Local-energy lower bounds in the ³S sector of (p̄, p̄, ⁷Li)

Particles 1 and 2 are antiprotons of mass 1, and 3 is a ⁷Li nucleus of mass 6.963, idealized as nonrelativistic point charges in continuous space. With ħ, e and the antiproton's mass set to 1,
H = p₁²/2 + p₂²/2 + p₃²/13.926 − 3/r₁ − 3/r₂ + 1/r₁₂,
where r₁ and r₂ are measured from particle 3 and p₃ = −p₁ − p₂.
The ³S sector has L = 0, even parity and antisymmetry in the positions of 1 and 2. Its continuum starts at E∞ = −3.93488634…, the 1s energy of (p̄, ⁷Li), whose reduced mass is about 0.8744. Bound the bottom E₁ of its spectrum from below without knowing any higher level, with gaps relative to the binding energy B = E∞ − E₁.

Bounds and the final range are rounded outwards (lower ends down, upper ends up). Gaps come from the printed numbers.

Barta's inequality. Exchange symmetry forces a node on r₁ = r₂. Take φ = N exp(−S) with N = (r₂² − r₁²), which needn't be normalizable. Writing ψ = φf gives ⟨H⟩ = ∫ |φ|² Σᵢ|∇ᵢf|²/(2mᵢ) + ⟨Hφ/φ⟩, so E₁ is at least the infimum of the local energy Hφ/φ = V + Σᵢ(ΔᵢS − |∇ᵢS|² + 2∇ᵢS·∇ᵢN/N)/(2mᵢ), as the kinetic energy annihilates N. The poles of the potential V cancel if S's slope in each distance is exactly that pair's reduced mass times its attraction, divided by 1 plus the order of N's zero where that pair meets, here (6963/7963) × 3 and −0.5 × 1/2. That gives S₀ ≈ 2.62326r₁ + 2.62326r₂ − 0.25r₁₂ and, with θᵢ the angle at particle i,
Hφ/φ ≈ −7.9323 + 0.6558 cos θ₁ + 0.6558 cos θ₂ − 0.9883 cos θ₃ + (6 + 0.753485 cos θ₃)/(r₁ + r₂),
whose last term is positive and vanishes far out. The rest is least on a straight line, since a stationary triangle would need all three cosines' coefficients to share a strict sign. With particle 1, 2 or 3 in the middle it is −8.9206, −8.9206 or −5.6324, so E₁ ≥ −8.93. Dropping the repulsion and p₃² gives −5.625, which is better. From above, 142 Hylleraas terms give E₁ ≤ −4.46947, which sets the scale B ≈ 0.5346.

Cubic corrections. Take S = S₀ + P/(ℓ² + r₁² + r₂²) with ℓ = 5, where the cubic P leaves those slopes unchanged wherever two particles meet. Hφ/φ is concave in P, so the best P solves a convex problem. Its terms were dropped one at a time, always the one least missed on a sample of triangles. The table admits them in the reverse order, and gives the best bound so far:
term added | E₁ ≥ | gap/B
(r₁³ + r₂³) | −6.91 | 4.6
(r₁ + r₂)(r₁r₂ − r₁₂²) | −5.99 | 2.8
r₁₂³ | −5.58 | 2.1
r₁₂² | −5.098 | 1.2
(r₁² + r₂²) | −5.02 | 1.0
[r₁r₂(r₁ + r₂ − r₁₂) + r₁₂(r₁² + r₂²)/2] | −5.002 | 1.0
With all the terms, ℓ = 0.4 gives −5.75, ℓ = 0.8 gives −5.6, ℓ = 2 gives −5.279 and ℓ = 10 gives −5.12.

Certificates. Clearing denominators turns Hφ/φ − E into a polynomial of degree 12, and its Bernstein coefficients are checked to be nonnegative on boxes of size and shape that cover all triangles, however large. With P's coefficients rounded, which can cost a little,
P = −1.8(r₁³ + r₂³) proves E₁ ≥ −6.91;
P = −1.6(r₁³ + r₂³) − 0.18(r₁ + r₂)(r₁r₂ − r₁₂²) proves E₁ ≥ −6;
P = 1.3r₁₂² − 2.3(r₁³ + r₂³) − 0.45r₁₂³ − 0.65(r₁ + r₂)(r₁r₂ − r₁₂²) proves E₁ ≥ −5.103. On a few triangles, the local energy of S₀ compares as follows with that for the last P, whose three parts use the unrounded slopes:
r₁, r₂, r₁₂ | Hφ/φ for S₀ | S's three slopes | V | terms linear in S | quadratic term | Hφ/φ
2, 4, 2 | −7.79 | 1.96, 0.648, 0.0922 | −1.750 | 1.013 | −2.508 | −3.245
2, 4, 4 | −6.41 | 2.06, 0.675, 0.194 | −2.00 | 0.84 | −2.99 | −4.15
4, 6, 8 | −6.08 | 1.74, 0.472, 0.249 | −1.125 | −0.195 | −2.286 | −3.606
4, 20, 20 | −7.07 | 2.82, 0.116, 0.0584 | −0.85 | 0.75 | −4.59 | −4.69
8, 10, 2 | −8.55 | 1.36, 0.660, −0.00344 | −0.175 | 0.003 | −1.441 | −1.613
12, 16, 20 | −6.80 | 1.60, 0.519, 0.315 | −0.39 | −0.13 | −2.16 | −2.68

What holds the cubic bound down at ℓ = 5. The dual optimum (uncertified) is a distribution over the triangles where Hφ/φ is least, here with r₁ ≤ r₂. Each row merges nearby triangles and shows the heaviest:
weight | r₁, r₂, r₁₂
40% | infinitely large, as ≈ 0 : 1.00 : 1.00 (flat)
38% | 5.8, 21.3, 26.4
22% | 0.33, 2.04, 1.71 (flat)
< 1% | all others

Higher degrees. Take S = S₀ + P/(ℓ² + r₁² + r₂²)ⁿ, with P of degree 2n + 1 and ℓ from a coarse scan:
n | coefficients | ℓ | E₁ ≥ | gap/B | seconds
1 | 6 | 5 | −5.002 | 1.0 | 1
2 | 23 | 5 | −4.5141 | 0.083 | 7
3 | 55 | 3 | −4.47812 | 0.016 | 30
4 | 106 | 3 | −4.47079 | 0.0025 | 100
So −4.47079 ≤ E₁ ≤ −4.46947. The binding energy lies between 0.53458 and 0.53591.